How low can the lattice energy of rigid-ion Sc₂MoS₆ be, over all crystal structures?

Ions are modelled as classical hard spheres with central point charges: Sc³⁺ of radius 0.75 Å, Mo⁶⁺ of radius 0.45 Å and S²⁻ of radius 1.85 Å. Two ions that don't overlap have the energy Z_i Z_j/r, with r in Å, so the unit is e²/(4πε₀ Å), about 14.4 eV. The radii only define a model, which needn't reproduce a real compound. Bound E₀, the infimum of the Ewald energy per formula unit over all periodic arrangements with the composition Sc₂MoS₆, at any density and with any cell.

Bounds are rounded outwards (lower ones down, upper ones up), and the separate crystals' energies up. Gaps come from the printed bounds, as does the final percentage saved, which is rounded up.

Onsager spreads each charge over its ion's surface. By Newton's theorem no pair energy changes, and the total with the self-energies Z²/(2R) is a nonnegative field energy. So E₀ ≥ −(18/0.75 + 36/0.45 + 24/1.85)/2 ≈ −(24 + 80 + 12.973)/2 ≥ −58.5. Shells of like sign may overlap, since that only lowers their repulsion. So the cations' shells can grow by δ if the anions' shrink by δ. The best δ solves 18/(0.75 + δ)² + 36/(0.45 + δ)² = 24/(1.85 − δ)², and δ = 0.9 gives E₀ ≥ −(18/1.65 + 36/1.35 + 24/0.95)/2 ≈ −(10.9091 + 26.6667 + 25.2632)/2 ≥ −31.42.

The contact distances are Sc–Sc 1.5, Sc–Mo 1.2, Sc–S 2.6, Mo–Mo 0.9, Mo–S 2.3, S–S 3.7, and the radius ratios are 0.41 and 0.24. Each structure type (or its antitype) below has its free parameters tuned within a range and is shrunk until ions touch. Only the nearest shells are listed.
type | S around Sc | S around Mo | touching, to 0.5% | volume (Å³) | E, at most
K₂PtCl₆ | 12 at 3.81, 12 at 6.53 | 6 at 2.62, 24 at 6.05 | S–S | 312 | −20.05
The first is Fm-3m with a = 10.77, Sc at (1/4, 1/4, 1/4), Mo at (0, 0, 0), S at (0.243, 0, 0). Separate crystals, Sc₂S₃ (corundum type, −9.348) + MoS₃ (ReO₃ type, −13.689), give −23.03, which is lower.
The K₂PtCl₆ type lies 11.37 above the better smearing bound. No shells overlap in it, so all of that is field energy.

More generally, replace each pair energy by a smooth h_ij(r) that is no larger beyond contact. If the matrix of Fourier transforms ĥ_ij(k) is positive semidefinite, the sum of h over all pairs and self-pairs is a sum of squares over k, so E₀ ≥ −[2h_ScSc(0) + h_MoMo(0) + 6h_SS(0)]/2. A semidefinite program takes h_ij as a Gaussian-smoothed pair energy plus a polynomial in r² times a Gaussian, and interval arithmetic verifies it. Its dual is the relaxed optimum, a set of neighbour shells (uncertified, and counted only above 0.02 neighbours) that no crystal need have. Gaps are relative to the best lattice energy found.
method | S touching Sc | S touching Mo | h_ScSc(0), h_MoMo(0), h_SS(0) | lower bound | gap | seconds (per Gaussian width)
ionic radii | – | – | 12.000, 80.000, 2.162 | −58.5 | 154% | –
shifted radii | – | – | 5.4545, 26.6667, 4.2105 | −31.42 | 36% | –
degree 3 | 3.46 | 7.77 | 3.951, 18.196, 4.233 | −25.75 | 12% | 1.1
degree 7 | 3.51 | 7.02 | 4.039, 18.614, 3.947 | −25.19 | 9.4% | 2.5
degree 15 | 3.45 | 6.96 | 4.024, 18.543, 3.946 | −25.14 | 9.2% | 5.1
degree 23 | 3.45 | 6.96 | 4.0243, 18.5417, 3.9454 | −25.14 | 9.2% | 9.9
So −25.14 ≤ E₀ ≤ −23.03.

nearest shells | relaxed optimum | K₂PtCl₆ type
Sc around Sc | 2.2 at 5.02, 5.28 at 6.20 | 6 at 5.38, 12 at 7.61
Mo around Sc | 2.76 at 4.75, 0.54 at 5.88 | 4 at 4.66, 12 at 8.93
S around Sc | 3.45 at 2.60, 13.9 at 5.26 | 12 at 3.81, 12 at 6.53
Mo around Mo | 5.47 at 4.49, 6.35 at 5.56 | 12 at 7.61, 6 at 10.77
S around Mo | 6.96 at 2.30, 31.7 at 4.97 | 6 at 2.62, 24 at 6.05
S around S | 12.2 at 3.70, 14.2 at 5.70 | 4 at 3.70, 4 at 3.91
Without the hard cores between like charges, the bound falls to −28.17, and the optimum has S–S pairs at 2.54.

So forming Sc₂MoS₆ from the separate crystals above can save at most 9.2% of their lattice energy.